A two-dimensional exciton near a dielectric interface in a magnetic field

At the distance d = 0.5 begins a medium with 9 times the permittivity, so v = 1/r − 0.8/√(r² + 1). In excitonic units the relative motion in the continuum plane has H = −½∇² + V, with V = −v + 0.005r² for equal masses and zero pseudomomentum in a field B = 0.2. Enclose E, the second level with angular momentum m = 1.

Bounds are rounded outwards (lower ones down, upper ones up), and coefficients so as to raise the parabola. Gaps and percentages come from the printed numbers.

On radial functions, with measure r dr, H = −½(d²/dr² + (1/r)d/dr) + 0.5/r² + V. Near 0, v ≈ 1/r − 0.8, and far out v ≈ 0.2/r + 0.4/r³. Since V ≥ −1/r, the Coulomb level with one node, n = 5/2, gives E ≥ −1²/(2·2.5²) = −2/25. V is concave in r², so it lies below the parabola −0.0544 + 0.005538r² that touches at r = 6. Its frequency is ω = √0.011076, so E ≤ −0.0544 + 4ω ≤ 0.3666.

Some values, each from the unrounded v:
r | r·v | V | parabola
0.2 | 0.843 | −4.22 | −0.0542
0.5 | 0.642 | −1.28 | −0.0530
1 | 0.434 | −0.429 | −0.0489
3 | 0.241 | −0.0354 | −0.00456
4 | 0.224 | 0.0240 | 0.0342
5 | 0.216 | 0.0819 | 0.0841
8 | 0.206 | 0.294 | 0.300
10 | 0.204 | 0.480 | 0.499
30 | 0.200 | 4.49 | 4.93

Temple's E ≥ ⟨H⟩ − variance/(ρ − ⟨H⟩) needs a floor ρ under all but two levels of m = 1. Counting nodes in a staircase below V gives ρ = 0.522.

Lehmann's and Ritz's bounds from r (1 + (α − 2/3)r)exp(−αr), with a geometric sequence of α chosen afresh in each row. The moments (uncertified) are Ritz's, and the variance is that of the mixture with the highest Temple bound. Gaps are relative to the last ⟨v⟩.
functions | first α | ratio | ⟨r⟩ | ⟨v⟩ | variance | lower | upper | gap/⟨v⟩ | seconds, given the α
2 | 0.63 | 1.2 | 4.40 | 0.159 | 0.024 | 0.21 | 0.37 | 1.9 | 0.02
3 | 0.75 | 1.2 | 5.53 | 0.0868 | 0.0047 | 0.309 | 0.334 | 0.29 | 0.01
4 | 0.6 | 1.5 | 5.16 | 0.0922 | 0.0031 | 0.316 | 0.329 | 0.15 | 0.02
6 | 0.7 | 1.2 | 5.38 | 0.0858 | 4.6e-4 | 0.3240 | 0.3259 | 0.022 | 0.02
9 | 0.6 | 1.2 | 5.38 | 0.0856 | 3.9e-5 | 0.32535 | 0.32554 | 0.0022 | 0.03
13 | 0.4 | 1.2 | 5.38 | 0.0856 | 1.2e-5 | 0.325478 | 0.325509 | 3.6e-4 | 0.04
18 | 0.2 | 1.2 | 5.38 | 0.0856 | 1.1e-6 | 0.3255009 | 0.3255054 | 5.3e-5 | 0.06

So 0.3255009 ≤ E ≤ 0.3255054. Half of the variance comes from r < 1.1 with two functions, and from r < 7.8 with 18. Relative to ⟨v⟩, the earlier lower bound falls short of the best upper one by 474% (Coulomb).

Some low levels:
m, level | parabola | lower | upper
0, 1 | 0.003 | −1.293942 | −1.293941
1, 1 | 0.1488 | 0.116963 | 0.116965
0, 2 | 0.2604 | 0.099600 | 0.099613
2, 1 | 0.2604 | 0.250928 | 0.250931
1, 2 | 0.3666 | 0.325500 | 0.325506
0, 3 | 0.4704 | 0.330269 | 0.330297
So 2p lies at least 0.0173 above 2s.